Three spins coupled to three boson modes

X and Z are Pauli matrices, a string is a product of them, and a₁, a₂ and a₃ annihilate bosons. Enclose the lowest eigenvalue E₀ of
  (a) H = −Z₁Z₃ + Z₂Z₃ − 2X₁ − X₂ − 4X₃ + a₁†a₁ + (a₁ + a₁†)(2Z₁ + Z₂) + 2a₂†a₂ + (a₂ + a₂†)(2Z₁ + Z₃) + 2a₃†a₃ + (a₃ + a₃†)(Z₂ + Z₃)
  (b) H = −Z₁Z₃ + Z₂Z₃ − 4X₁ − 2X₂ − 2X₃ + 2a₁†a₁ + (a₁ + a₁†)(2Z₁ + 2Z₂) + a₂†a₂ + (a₂ + a₂†)(2Z₁ + 2Z₃) + a₃†a₃ + (a₃ + a₃†)(Z₂ + Z₃)
  (c) H = −Z₁Z₃ − Z₂Z₃ − X₁ − 4X₂ − 3X₃ + a₁†a₁ + (a₁ + a₁†)(Z₁ + 2Z₂) + 2a₂†a₂ + (a₂ + a₂†)(Z₁ + 2Z₃) + a₃†a₃ + (a₃ + a₃†)(2Z₂ + Z₃)
  (d) H = Z₁Z₃ − 2Z₂Z₃ − 4X₁ − 2X₂ − 2X₃ + a₁†a₁ + (a₁ + a₁†)(Z₁ + 2Z₂) + 4a₂†a₂ + (a₂ + a₂†)(Z₁ + Z₃) + 2a₃†a₃ + (a₃ + a₃†)(Z₂ + Z₃)

Bounds are rounded outwards (lower ones down, upper ones up). Percentages come from the rounded numbers as printed.

(a) A mode of frequency ω that couples to a spin operator Q has ωa†a + (a + a†)Q = ω(a + Q/ω)†(a + Q/ω) − Q²/ω. The first term is nonnegative, and is dropped. Here Q²/ω is
  (2Z₁ + Z₂)²/1 = 5 + 4Z₁Z₂, for a₁
  (2Z₁ + Z₃)²/2 = 5/2 + 2Z₁Z₃, for a₂
  (Z₂ + Z₃)²/2 = 1 + Z₂Z₃, for a₃
so H ≥ −17/2 + K, with K = −3Z₁Z₃ − 2X₁ − X₂ − 4X₃ − 4Z₁Z₂. On any set of mutually anticommuting strings P, Σ⟨P⟩² ≤ 1, because the operator Σ⟨P⟩P has the mean Σ⟨P⟩² and squares to that same number. These inequalities can be added with weights. The weighted sets
  2 × {X₁, Z₁Z₂}
  1 × {X₂, Z₁Z₂}
  3 × {Z₁Z₃, X₃}
add up to 3⟨Z₁Z₃⟩² + 2⟨X₁⟩² + ⟨X₂⟩² + 3⟨X₃⟩² + 3⟨Z₁Z₂⟩² ≤ 6. By Cauchy–Schwarz, with each squared coupling divided by its coefficient in that sum,
  ⟨K⟩² ≤ 6·(9/3 + 4/2 + 1 + 16/3 + 16/3) = 100,
so E₀ ≥ −37/2 = −18.5.

For an upper bound, give the spins (⟨Z⟩, ⟨X⟩) = (1, 0), (0.96, 0.28), (0.8, 0.6), so that ⟨Q⟩ is 2.96 for a₁, 2.8 for a₂ and 1.76 for a₃. A coherent state with a = −⟨Q⟩/ω adds −⟨Q⟩²/ω, and ⟨H⟩ = −0.8 + 0.96·0.8 − 0.28 − 4·0.6 − 8.7616 − 0.5·7.84 − 0.5·3.0976 = −16.9424.

Hence −18.5 ≤ E₀ ≤ −16.9424, a gap of 9.2% of the trial energy's depth below the mean over all spin states with no bosons (at 0).

(b) Here Q²/ω is
  (2Z₁ + 2Z₂)²/2 = 4 + 4Z₁Z₂, for a₁
  (2Z₁ + 2Z₃)²/1 = 8 + 8Z₁Z₃, for a₂
  (Z₂ + Z₃)²/1 = 2 + 2Z₂Z₃, for a₃
so H ≥ −14 + K, with K = −9Z₁Z₃ − Z₂Z₃ − 4X₁ − 2X₂ − 2X₃ − 4Z₁Z₂. The weighted sets
  3 × {X₁, Z₁Z₂}
  5 × {X₂, Z₁Z₂}
  11 × {Z₁Z₃, X₁}
  7 × {Z₁Z₃, X₃}
  2 × {Z₂Z₃, X₂}
add up to 18⟨Z₁Z₃⟩² + 2⟨Z₂Z₃⟩² + 14⟨X₁⟩² + 7⟨X₂⟩² + 7⟨X₃⟩² + 8⟨Z₁Z₂⟩² ≤ 28. By Cauchy–Schwarz,
  ⟨K⟩² ≤ 28·(81/18 + 1/2 + 16/14 + 4/7 + 4/7 + 16/8) = 260,
so E₀ ≥ −14 − 2√65 ≥ −30.1246.

For an upper bound, give the spins (⟨Z⟩, ⟨X⟩) = (0.96, 0.28), (0.96, 0.28), (1, 0), so that ⟨Q⟩ is 3.84 for a₁, 3.92 for a₂ and 1.96 for a₃. Then ⟨H⟩ = −0.96 + 0.96 − 4·0.28 − 2·0.28 − 0.5·14.7456 − 15.3664 − 3.8416 = −28.2608.

Hence −30.1246 ≤ E₀ ≤ −28.2608, a gap of 6.6% of the trial energy's depth below the mean over all spin states with no bosons (at 0).

(c) Here Q²/ω is
  (Z₁ + 2Z₂)²/1 = 5 + 4Z₁Z₂, for a₁
  (Z₁ + 2Z₃)²/2 = 5/2 + 2Z₁Z₃, for a₂
  (2Z₂ + Z₃)²/1 = 5 + 4Z₂Z₃, for a₃
so H ≥ −25/2 + K, with K = −3Z₁Z₃ − 5Z₂Z₃ − X₁ − 4X₂ − 3X₃ − 4Z₁Z₂. The weighted sets
  3 × {X₁, Z₁Z₂}
  5 × {X₂, Z₁Z₂}
  6 × {Z₁Z₃, X₃}
  7 × {Z₂Z₃, X₂}
  3 × {Z₂Z₃, X₃}
add up to 6⟨Z₁Z₃⟩² + 10⟨Z₂Z₃⟩² + 3⟨X₁⟩² + 12⟨X₂⟩² + 9⟨X₃⟩² + 8⟨Z₁Z₂⟩² ≤ 24. By Cauchy–Schwarz,
  ⟨K⟩² ≤ 24·(9/6 + 25/10 + 1/3 + 16/12 + 9/9 + 16/8) = 208,
so E₀ ≥ −25/2 − 4√13 ≥ −26.9223.

For an upper bound, give the spins (⟨Z⟩, ⟨X⟩) = (−1, 0), (−0.96, 0.28), (−0.96, 0.28), so that ⟨Q⟩ is −2.92 for a₁, −2.92 for a₂ and −2.88 for a₃. Then ⟨H⟩ = −(−1)·(−0.96) − (−0.96)·(−0.96) − 4·0.28 − 3·0.28 − 8.5264 − 0.5·8.5264 − 8.2944 = −24.9256.

Hence −26.9223 ≤ E₀ ≤ −24.9256, a gap of 8.0% of the trial energy's depth below the mean over all spin states with no bosons (at 0).

(d) Here Q²/ω is
  (Z₁ + 2Z₂)²/1 = 5 + 4Z₁Z₂, for a₁
  (Z₁ + Z₃)²/4 = 1/2 + (1/2)Z₁Z₃, for a₂
  (Z₂ + Z₃)²/2 = 1 + Z₂Z₃, for a₃
so H ≥ −13/2 + K, with K = (1/2)Z₁Z₃ − 3Z₂Z₃ − 4X₁ − 2X₂ − 2X₃ − 4Z₁Z₂. The weighted sets
  8 × {X₁, Z₁Z₂}
  1 × {X₂, Z₁Z₂}
  1 × {Z₁Z₃, X₃}
  3 × {Z₂Z₃, X₂}
  3 × {Z₂Z₃, X₃}
add up to ⟨Z₁Z₃⟩² + 6⟨Z₂Z₃⟩² + 8⟨X₁⟩² + 4⟨X₂⟩² + 4⟨X₃⟩² + 9⟨Z₁Z₂⟩² ≤ 16. By Cauchy–Schwarz,
  ⟨K⟩² ≤ 16·((1/4)/1 + 9/6 + 16/8 + 4/4 + 4/4 + 16/9) = 1084/9,
so E₀ ≥ −17.4748.

For an upper bound, give the spins (⟨Z⟩, ⟨X⟩) = (−0.8, 0.6), (−1, 0), (−0.8, 0.6), so that ⟨Q⟩ is −2.8 for a₁, −1.6 for a₂ and −1.8 for a₃. Then ⟨H⟩ = (−0.8)·(−0.8) − 2·(−1)·(−0.8) − 4·0.6 − 2·0.6 − 7.84 − 0.25·2.56 − 0.5·3.24 = −14.66.

Hence −17.4748 ≤ E₀ ≤ −14.66, a gap of 19% of the trial energy's depth below the mean over all spin states with no bosons (at 0).